An expectation value from energy bounds for a three-term power-law potential in five dimensions

(a) A particle in five dimensions has H = −∇² + V with V = r⁴/2 − r²/4 − 16/r (ħ²/2m = 1). E₀ is its lowest energy with angular momentum ℓ = 1. Enclose ⟨r²⟩₀, the average in the eigenstate of energy E₀.
(b) As in (a), with V = 2r⁴ − r²/4 − 16/r.
(c) As in (a), with V = 4r⁴ − r²/4 − 16/r.

Bounds are rounded outwards (lower ones down, upper ones up). Gaps and percentages come from the rounded numbers as printed.

(a) Writing ψ = rYf(r), with Y a spherical harmonic, makes f a radial function in 7 dimensions, with ∇²f = f″ + 6f′/r and weight r⁶.

If H + λO ≥ e, then E₀ + λ⟨O⟩₀ ≥ e. With an upper bound on E₀, each sign of λ bounds ⟨O⟩₀ from one side. Here O = r². The state f = e^(−ar) has ⟨rⁿ⁺¹⟩/⟨rⁿ⟩ = (n + 7)/(2a), and kinetic energy a². So ⟨H⟩ = a² + 315/(2a⁴) − 7/(2a²) − 16a/3, which has a minimum near a = 3.34, and a = 7/2 gives E₀ ≤ 49/4 + 360/343 − 2/7 − 56/3 = −23267/4116 < −5.65. That decimal is used below.

For real W(r), integrating ‖f′ + Wf‖² by parts gives H = A†A + U, with A = d/dr + W and U = V + div W − W², where div W = W′ + 6W/r (it is enough to treat f that vanish near r = 0). As A†A ≥ 0, H ≥ inf U, and a number lies under U if the difference can be written with no negative term.

With λ = 2, V becomes r⁴/2 + 7r²/4 − 16/r. For W = 19r²/30 + 29/10,
  div W = 76r/15 + 87/(5r) and W² = 361r⁴/900 + 551r²/150 + 841/100
  U = 89r⁴/900 − 577r²/300 + 76r/15 − 841/100 + 7/(5r)
  r(U + 19/5) = 89r⁵/900 − 577r³/300 + 76r²/15 − 461r/100 + 7/5 = (r − 4/5)²[(r − 2)²(89r/900 + 35/64) + 497r²/72000 + 829r/14400] + 109r³/120000 + 1307r²/450000 ≥ 0
so H + 2O ≥ −19/5 = −3.8. Hence ⟨O⟩₀ ≥ (−19/5 + 5.65)/2 = 37/40 = 0.925.

With λ = −2, V becomes r⁴/2 − 9r²/4 − 16/r. For W = 6r/5 + 7/(5r),
  div W = 42/5 + 7/r² and W² = 36r²/25 + 84/25 + 49/(25r²)
  U = r⁴/2 − 369r²/100 + 126/25 − 16/r + 126/(25r²)
  r²(U + 149/16) = r⁶/2 − 369r⁴/100 + 5741r²/400 − 16r + 126/25 = (r − 3/4)²[(r − 3/2)²(r²/2 + 9r/4 + 1423/800) + (r − 1767/800)² + 22961/640000] + 353r/25600 + 999/40960 ≥ 0
so H − 2O ≥ −149/16 > −9.313. Hence ⟨O⟩₀ ≤ (−149/16 + 5.65)/(−2) = 293/160 < 1.832.

So 0.925 ≤ ⟨r²⟩₀ ≤ 1.832, a gap of 116% of the observable's standard deviation (0.784). Numerically (uncertified) ⟨r²⟩₀ ≈ 1.2348. On the same scale the lower bound misses it by 40%, and the upper by 76%.

(b) The state f = e^(−a²r²/2) has ⟨rⁿ⁺²⟩/⟨rⁿ⟩ = (n + 7)/(2a²) and ⟨r⟩ = 16/(5√π·a), and kinetic energy 7a²/2. So ⟨H⟩ = 7a²/2 + 63/(2a⁴) − 7/(8a²) − 256a/(15√π), which has a minimum near a = 1.96, and a = 2 gives E₀ ≤ 14 + 63/32 − 7/32 − 512/(15√π) < −3.50. That decimal is used below.

With λ = 4, V becomes 2r⁴ + 15r²/4 − 16/r. For W = 53r²/40 + 61/20,
  div W = 53r/5 + 183/(10r) and W² = 2809r⁴/1600 + 3233r²/400 + 3721/400
  U = 391r⁴/1600 − 1733r²/400 + 53r/5 − 3721/400 + 23/(10r)
  r(U + 2/3) = 391r⁵/1600 − 1733r³/400 + 53r²/5 − 10363r/1200 + 23/10 = (r − 2/3)²[(r − 2)²(391r/1600 + 707/600) + (1/8)(r − 13/12)² + 33749/331200] + (12005/79488)(r − 194/245)² ≥ 0
so H + 4O ≥ −2/3 > −0.667. Hence ⟨O⟩₀ ≥ (−2/3 + 3.5)/4 = 17/24 > 0.708.

With λ = −4, V becomes 2r⁴ − 17r²/4 − 16/r. For W = 13r/6 + 11/(12r),
  div W = 91/6 + 55/(12r²) and W² = 169r²/36 + 143/36 + 121/(144r²)
  U = 2r⁴ − 161r²/18 + 403/36 − 16/r + 539/(144r²)
  r²(U + 67/8) = 2r⁶ − 161r⁴/18 + 1409r²/72 − 16r + 539/144 = (r − 1/2)²[2(r² + r/2 − 7/3)² + (25/18)(r − 59/50)² + 457/27900] + (361/558)(r − 69/76)² ≥ 0
so H − 4O ≥ −67/8 = −8.375. Hence ⟨O⟩₀ ≤ (−67/8 + 3.5)/(−4) = 39/32 < 1.219.

So 0.708 ≤ ⟨r²⟩₀ ≤ 1.219, a gap of 95% of the observable's standard deviation (0.536). Numerically (uncertified) ⟨r²⟩₀ ≈ 0.8957. On the same scale the lower bound misses it by 35%, and the upper by 60%.

(c) The state f = e^(−a²r²/2) has ⟨rⁿ⁺²⟩/⟨rⁿ⟩ = (n + 7)/(2a²) and ⟨r⟩ = 16/(5√π·a), and kinetic energy 7a²/2. So ⟨H⟩ = 7a²/2 + 63/a⁴ − 7/(8a²) − 256a/(15√π), which has a minimum near a = 2.14, and a = 9/4 gives E₀ ≤ 567/32 + 1792/729 − 14/81 − 192/(5√π) < −1.66. That decimal is used below.

With λ = 6, V becomes 4r⁴ + 23r²/4 − 16/r. For W = 3r²/2 + 39r/50 + 141/50,
  div W = 12r + 273/50 + 423/(25r) and W² = 9r⁴/4 + 117r³/50 + 22671r²/2500 + 5499r/1250 + 19881/2500
  U = 7r⁴/4 − 117r³/50 − 2074r²/625 + 9501r/1250 − 6231/2500 + 23/(25r)
  r(U − 1057/500) = 7r⁵/4 − 117r⁴/50 − 2074r³/625 + 9501r²/1250 − 2879r/625 + 23/25 = (r − 1)²[(7/4)r(r − 1/2)² + (291/100)(r − 11/20)² + 151r/10000 + 1049/40000] + (3/80)(r − 3/5)² ≥ 0
so H + 6O ≥ 1057/500 = 2.114. Hence ⟨O⟩₀ ≥ (1057/500 + 1.66)/6 = 629/1000 = 0.629.

With λ = −6, V becomes 4r⁴ − 25r²/4 − 16/r. For W = 2r² − 63r/40 + 31/10,
  div W = 16r − 441/40 + 93/(5r) and W² = 4r⁴ − 63r³/10 + 23809r²/1600 − 1953r/200 + 961/100
  U = 63r³/10 − 33809r²/1600 + 5153r/200 − 4127/200 + 13/(5r)
  r(U + 57/8) = 63r⁴/10 − 33809r³/1600 + 5153r²/200 − 1351r/100 + 13/5 = (r − 11/10)²[(63/10)(r − 7/12)² + 127r/1600 + 23/8000] + 321r/32000 + 2067/800000 ≥ 0
so H − 6O ≥ −57/8 = −7.125. Hence ⟨O⟩₀ ≤ (−57/8 + 1.66)/(−6) = 1093/1200 < 0.911.

So 0.629 ≤ ⟨r²⟩₀ ≤ 0.911, a gap of 64% of the observable's standard deviation (0.439). Numerically (uncertified) ⟨r²⟩₀ ≈ 0.7515. On the same scale the lower bound misses it by 28%, and the upper by 36%.